Anticommutation bounds for Ising bonds with mixed axes in a field on a 9-site fragment of the face-centred cubic lattice

With Pauli matrices X, Y, Z on 9 sites, H is the sum of
−XᵢXⱼ on i–j = 1–2, 2–5, 5–8, 8–9
−2ZᵢZⱼ on i–j = 1–5, 3–4, 4–5, 5–6, 5–9, 6–7
−3YᵢYⱼ on i–j = 1–6, 2–6, 4–8, 4–9
−Zᵢ on every site
Bound its lowest eigenvalue E₀.

Bounds, including those on the stars' eigenvalues, are rounded outwards (lower ones down, upper ones up). Percentages come from the printed bounds.

The 23 terms alone give E₀ ≥ −13×1 − 6×2 − 4×3 = −37. If strings P anticommute in pairs, (Σ cP)² = Σ c². Split H into such groups, and add up their minima:
  −X₁X₂ − 2Z₁Z₅ − 3Y₁Y₆ ≥ −√14
  −X₂X₅ − 2Z₅Z₆ − 3Y₂Y₆ ≥ −√14
  −X₅X₈ − 2Z₄Z₅ − 3Y₄Y₈ ≥ −√14
  −X₈X₉ − 2Z₅Z₉ − 3Y₄Y₉ ≥ −√14
  the 11 terms left, one by one, ≥ −13
So E₀ ≥ −4×√14 − 2×2 − 9×1 ≥ −27.967.

Halving some terms between two groups does better:
  −0.5X₁X₂ − 2Z₁Z₅ − 1.5Y₁Y₆ ≥ −√6.5
  −0.5X₁X₂ − 1.5Y₁Y₆ − Z₁ ≥ −√3.5
  −0.5X₂X₅ − 2Z₅Z₆ − 1.5Y₂Y₆ ≥ −√6.5
  −0.5X₂X₅ − Z₂ ≥ −√1.25
  −0.5X₅X₈ − 2Z₄Z₅ − 1.5Y₄Y₈ ≥ −√6.5
  −0.5X₅X₈ − Z₅ ≥ −√1.25
  −0.5X₈X₉ − 2Z₅Z₉ − 1.5Y₄Y₉ ≥ −√6.5
  −0.5X₈X₉ − 1.5Y₄Y₈ − Z₈ ≥ −√3.5
  −2Z₃Z₄ − 1.5Y₄Y₉ ≥ −2.5
  −2Z₆Z₇ − 1.5Y₂Y₆ ≥ −2.5
  the 5 terms left, one by one, ≥ −5
So E₀ ≥ −4×√6.5 − 2×√3.5 − 2×√1.25 − 2×2.5 − 5×1 ≥ −26.176.

Or split H into stars, each with the field on a site and half of each of its bonds. Their lowest eigenvalues are at least −2.55 for {1,9}, −2.062 for {2,8}, −2 for {3,7}, −4.243 for {4,6} and −5.1 for {5}, so E₀ ≥ −26.81.

From above, take a stabilizer state with Z₁ = Z₂ = Z₃ = Z₄ = Z₅ = Z₆ = Z₇ = Z₈ = Z₉ = +1. Then Z₁Z₅ = Z₁·Z₅ = +1, Z₃Z₄ = Z₃·Z₄ = +1, Z₄Z₅ = Z₄·Z₅ = +1, Z₅Z₆ = Z₅·Z₆ = +1, Z₅Z₉ = Z₅·Z₉ = +1 and Z₆Z₇ = Z₆·Z₇ = +1. The other 8 terms average 0, as each anticommutes with one of these (X₁X₂ with Z₁, X₂X₅ with Z₂, X₅X₈ with Z₅, X₈X₉ with Z₈, Y₁Y₆ with Z₁, Y₂Y₆ with Z₂, Y₄Y₈ with Z₄, Y₄Y₉ with Z₄). So E₀ ≤ −6×2 − 9×1 = −21.

Diagonalization certifies −23.68968 ≤ E₀ ≤ −23.68967. Relative to that upper bound, the groups are 10% off, the stars 13% and the stabilizer state 11%. A moment bound minimizes ⟨H⟩ requiring only ⟨O†O⟩ ≥ 0, for O in the span of 1 and:
  the 27 single Paulis (49 moments after symmetry): E₀ ≥ −29.105, 23% off
  the 23 terms, knowing only which anticommute (Lovász): E₀ ≥ −25.143, 6.1% off
  the terms, with their true products (106 moments): E₀ ≥ −25.074, 5.8% off
  + all strings on a site or bond (606 moments, 0.3 s): E₀ ≥ −23.69005, 0.0016% off
  + products of touching terms (796 moments, 0.7 s): E₀ ≥ −23.68971, <0.001% off
  + products of any two terms (1876 moments, 10 s): E₀ ≥ −23.68968, <0.001% off

Uncertified means of each type of term:
term | Lovász | last relaxation | a ground state
XX | 0.250 | 0.068 | 0.068
ZZ | 0.815 | 0.849 | 0.849
YY | 0.543 | 0.416 | 0.416
Z | 0.873 | 0.916 | 0.916